The best order of 6 unequal parallel dipoles in a linear harmonic trap

6 classical particles move on the x axis: 2 of kind A (moment q = 2, trap energy x²), 2 of kind B (moment q = 3, trap energy 0.5x²) and 2 of kind C (moment q = 4, trap energy 0.5x²). A pair at distance r adds qq′/r³. Find the order in the ground state, and enclose its energy E₀.

Bounds, including the cost of other orders, are rounded outwards (lower ones down, upper ones up), and the closest rival's energy down and its slack up. Percentages come from the printed bounds.

Clusters first. Write each trap energy as kx²/2. The k total 8, so Lagrange's identity bounds the trap energy below by Σ_pairs kk′r²/16, and each pair can be minimized alone.
pair | number | energy | best r | minimum
AA | 1 | (1/4)r² + 4/r³ | 1.888 | 1.4855
AB | 4 | (1/8)r² + 6/r³ | 2.352 | 1.1526
AC | 4 | (1/8)r² + 8/r³ | 2.491 | 1.2932
BB | 1 | (1/16)r² + 9/r³ | 2.93 | 0.8944
BC | 4 | (1/16)r² + 12/r³ | 3.104 | 1.0034
CC | 1 | (1/16)r² + 16/r³ | 3.288 | 1.1258
So E₀ ≥ 17.30. The sum of a triple's three such pair energies has the minimum (certified as below) AAB 4.604 (×2), AAC 4.894 (×2), BAB 3.622 (×2), BAC 3.861 (×8), CAC 4.109 (×2), BBC 3.771 (×2), CBC 4.006 (×2). Each pair lies in 4 triples, and dividing the total by 4 gives E₀ ≥ 20.22. The 15 clusters of 4, divided by 6, give 24.21. The 6 clusters of 5, divided by 4, give 28.29.

In a fixed order each pair energy is convex in x′ − x, so it lies above its tangent at trial positions, a constant force 3qq′/r⁴. The particles then decouple. With G the net force on one from the others, minimizing kx²/2 − Gx gives E ≥ E_trial − Σ (kx − G)²/(2k) for that whole order. Take CBAABC at −3.8, −2, −0.6, 0.6, 2, 3.8. For each later particle, a row gives the distance, the pair energy and the force on that particle.
C₁ | 1.8, 2.0576, 3.429 | 3.2, 0.2441, 0.229 | 4.4, 0.0939, 0.064 | 5.8, 0.0615, 0.032 | 7.6, 0.0364, 0.014
B₂ | 1.4, 2.1866, 4.686 | 2.6, 0.3414, 0.394 | 4, 0.1406, 0.105 | 5.8, 0.0615, 0.032
A₃ | 1.2, 2.3148, 5.787 | 2.6, 0.3414, 0.394 | 4.4, 0.0939, 0.064
A₄ | 1.4, 2.1866, 4.686 | 3.2, 0.2441, 0.229
B₅ | 1.8, 2.0576, 3.429
particle | G | kx | slack
C₁ | −3.768 | −3.8 | 0.000512
B₂ | −1.788 | −2 | 0.0225
A₃ | −1.33 | −1.2 | 0.00423
A₄ | 1.33 | 1.2 | 0.00423
B₅ | 1.788 | 2 | 0.0225
C₆ | 3.768 | 3.8 | 0.000512
The rows' pair energies sum to 2.4935 + 2.7301 + 2.7501 + 2.4307 + 2.0576, and the trap adds 19.1600. The minimum for CBAABC is therefore in [31.567, 31.623].

trial for CBAABC | lower | upper | gap/E₀
equal spacing 1.5 from −3.75, matched to the equilibrium | −15 | 34 | 155%
equilibrium rounded to 0.1 | 31.567 | 31.623 | 0.18%
equilibrium rounded to 0.01 | 31.598 | 31.620 | 0.070%
equilibrium rounded to 0.001 | 31.61843 | 31.61855 | 0.00038%
Measured from the final upper bound, the cluster bounds leave 45%, 36%, 23% and 11%.

The closest rival, BCAABC, taken at −3.84, −2.06, −0.58, 0.62, 2, 3.8, has the unbalanced forces 0.015, 0.005, 0.063, −0.14, 0.096, −0.019, so it can't go below its energy less its slack, 32.367 − 0.011 = 32.356. Certifying all 48 orders (up to reflection) at their equilibria, in interval arithmetic, took 0.08 s. The table has the lowest 14 and the highest two.
rank | order | spacings | E, at least
1 | CBAABC | 1.80, 1.39, 1.20, 1.39, 1.80 | 31.61853
2 | BCAABC | 1.78, 1.48, 1.20, 1.38, 1.80 | 32.366
3 | BBAACC | 1.68, 1.39, 1.20, 1.48, 1.90 | 32.415
4 | BCAACB | 1.78, 1.48, 1.20, 1.48, 1.78 | 33.12
5 | CAABBC | 1.71, 1.21, 1.30, 1.48, 1.76 | 33.45
6 | CABABC | 1.69, 1.31, 1.29, 1.37, 1.78 | 33.71
7 | BCBAAC | 1.74, 1.57, 1.30, 1.21, 1.70 | 34.31
8 | BAABCC | 1.59, 1.21, 1.29, 1.57, 1.87 | 34.50
9 | BCABAC | 1.76, 1.47, 1.29, 1.30, 1.69 | 34.50
10 | BABACC | 1.57, 1.30, 1.29, 1.46, 1.89 | 34.62
11 | BBCAAC | 1.64, 1.57, 1.38, 1.21, 1.70 | 34.64
12 | BAACBC | 1.59, 1.21, 1.38, 1.57, 1.76 | 34.80
13 | BBACAC | 1.66, 1.37, 1.37, 1.39, 1.69 | 34.99
14 | BACABC | 1.57, 1.39, 1.37, 1.37, 1.78 | 35.06
47 | ABBCCA | 1.29, 1.36, 1.43, 1.55, 1.38 | 49.69
48 | ABCCBA | 1.29, 1.45, 1.53, 1.45, 1.29 | 50.06
The first equilibrium's energy is at most 31.61854. So 31.61853 ≤ E₀ ≤ 31.61854, and the ground state is CBAABC. Any inequivalent order costs at least 0.74 more, about 2.3% of E₀.